Contact forces on a line: energy bounds for AAABC with masses 3 : 3 : 2

Particles on a continuous line, at zero total momentum, have H = Σpᵢ²/2mᵢ − Σgᵢⱼ δ(xᵢ − xⱼ), with ħ = 1, masses m_A = 3, m_B = 3 and m_C = 2, and couplings g_AA = 2, g_AB = 3, g_AC = 1 and g_BC = 3. Like particles are bosons. Bound the bottom E of the spectrum of AAABC, and test its stability.

Bounds given as decimals are rounded outwards (lower ones down, upper ones up), and decimal values of ε down. Percentages come from the printed numbers.

Pairs. If the kinetic energy is shared out as Σaᵢⱼpᵢⱼ², with pᵢⱼ conjugate to xᵢ − xⱼ, each attractive pair contributes at least −g²/4a. With μ the reduced mass, the naive a = 1/(8μ) drops the pairs' overall motion, and Hall and Post's a = (mᵢ + mⱼ)/(2μΣm) does not. Their optimized version also mixes spectators' momenta into each pᵢⱼ (particles are numbered alphabetically). Percentages are gaps to the best upper bound, relative to its size.
The attractive pairs AA, AB, AC and BC get a = (1/12, 1/12, 5/48, 5/48) and E ≥ 3 × (−12) + 3 × (−27) + 3 × (−12/5) − 108/5 = −729/5 (123%), or a = (1/7, 1/7, 25/168, 25/168) and E ≥ 3 × (−7) + 3 × (−63/4) + 3 × (−42/25) − 378/25 ≥ −88.41 (35%). With p₁₂ = (p₁ − p₂)/2, p₁₄ = (p₁ − p₄)/2 − (1/12)(p₂ + p₃) − (1/9)p₅, p₁₅ = (p₁ − p₅)/2 + (11/64)(p₂ + p₃) + (5/32)p₄ and p₄₅ = (p₄ − p₅)/2 + (1/4)(p₁ + p₂ + p₃), the shares can be a = (0.12776, 0.18219, 0.082120, 0.22790), rounded down, and E ≥ −79.54 (22%).

Orderings. Cut space into the orderings of the particles, and split each contact's g into shares y and y′ for the two orderings that meet there. In one ordering, give the particles numbers u that step up by y from left to right. Completing the squares |∂ᵢΨ + 2mᵢuᵢΨ|², with Σmu shifted to 0, absorbs those shares and leaves the energy ε = −2[Σmu² − (Σmu)²/Σm], so E ≥ min ε. One choice is y = g/2. Another is Barta's, 2mᵢuᵢ = −∂ᵢ ln ψ for ψ = exp(−Σκᵢⱼ|xᵢ − xⱼ|) with κ = μg, and then ε is ψ's local energy. Mirror images are counted together.
Here κ = 3 (AA), 9/2 (AB), 6/5 (AC) and 18/5 (BC).
ordering | ε for y = g/2 | 2mu from ψ | its ε
AAABC | −2217/28 | −117/10, −57/10, 3/10, 99/10, 36/5 | −2877/50
AAACB | −381/7 | −117/10, −57/10, 3/10, 0, 171/10 | −3849/50
AABAC | −315/4 | −117/10, −57/10, 9/10, 93/10, 36/5 | −2787/50
AABCA | −579/7 | −117/10, −57/10, 9/10, 24/5, 117/10 | −2847/50
AACAB | −1125/28 | −117/10, −57/10, −12/5, 27/10, 171/10 | −3981/50
AACBA | −2085/28 | −117/10, −57/10, −12/5, 81/10, 117/10 | −3171/50
ABAAC | −2085/28 | −117/10, −81/10, 33/10, 93/10, 36/5 | −3147/50
ABACA | −1725/28 | −117/10, −81/10, 33/10, 24/5, 117/10 | −3207/50
ACAAB | −1245/28 | −117/10, −24/5, −33/10, 27/10, 171/10 | −4017/50
BAAAC | −1557/28 | −171/10, −27/10, 33/10, 93/10, 36/5 | −3957/50
Halving is limited by AABCA, where u = (0, 1, 5/2, 4, 9/2) and E ≥ −2[229/2 − 32²/14] = −579/7 (27%). Barta's choice is limited by ACAAB, and gives E ≥ −4017/50 (23%).

Best shares. Maximizing min ε, with y + y′ ≥ g at each contact, is a convex problem, whose solution is rounded here. The last column compares its multipliers with the orderings' probabilities in the best one-term trial state, each rounded so that they add up to 1.
ordering | y | ε | probability
AAABC | 1, 1, 1.611, 0.626 | −65.58 | 0.134 / 0.145
AAACB | 1, 1, 0.071, 2.374 | −65.56 | 0.077 / 0.071
AABAC | 1, 1.329, 1.389, 0.37 | −65.55 | 0.139 / 0.145
AABCA | 1, 1.262, 1.214, 0.63 | −65.58 | 0.091 / 0.094
AACAB | 1, 0.411, 0.929, 2.043 | −65.58 | 0.069 / 0.063
AACBA | 1, 0.347, 1.786, 0.957 | −65.56 | 0.081 / 0.085
ABAAC | 1.033, 1.671, 1, 0.319 | −65.58 | 0.134 / 0.138
ABACA | 0.981, 1.738, 0.653, 0.681 | −65.58 | 0.087 / 0.089
ACAAB | 0.725, 0.589, 1, 2.019 | −65.56 | 0.073 / 0.067
BAAAC | 1.967, 1, 1, 0.275 | −65.56 | 0.115 / 0.103
So E ≥ −65.58, and with six decimals in y, E ≥ −65.57 (0.38%, 0.1 s).

Upper bounds. The state exp(−Σ c × gap between neighbours) is continuous if each rate c depends only on the two groups that the gap separates, and an ordering then has weight Π1/c, as does its mirror image.
Barta's ψ has c = 117/10 (A|AABC), 171/10 (B|AAAC), 36/5 (C|AAAB), 87/5 (AA|ABC), 99/5 (AB|AAC), 33/2 (AC|AAB) and 171/10 (BC|AAA), and the weighted mean of its ε gives E ≤ −64.94. Rates (12, 16, 7.8, 18, 19, 17, 17) give −65.14, and a sum of six such terms gives −65.32 (11 s).

Result. The same method bounds the fragments, whose energies are the break-up thresholds. For the whole cluster, −65.57 ≤ E ≤ −65.32. The thresholds obey E(AAAB) ≥ −47.60, E(AABC) ≥ −34.46, E(AAB) + E(AC) ≥ −22.23 and E(ABC) + E(AA) ≥ −18.40, and the rest are no lower than the last, so AAABC is stable by at least 17.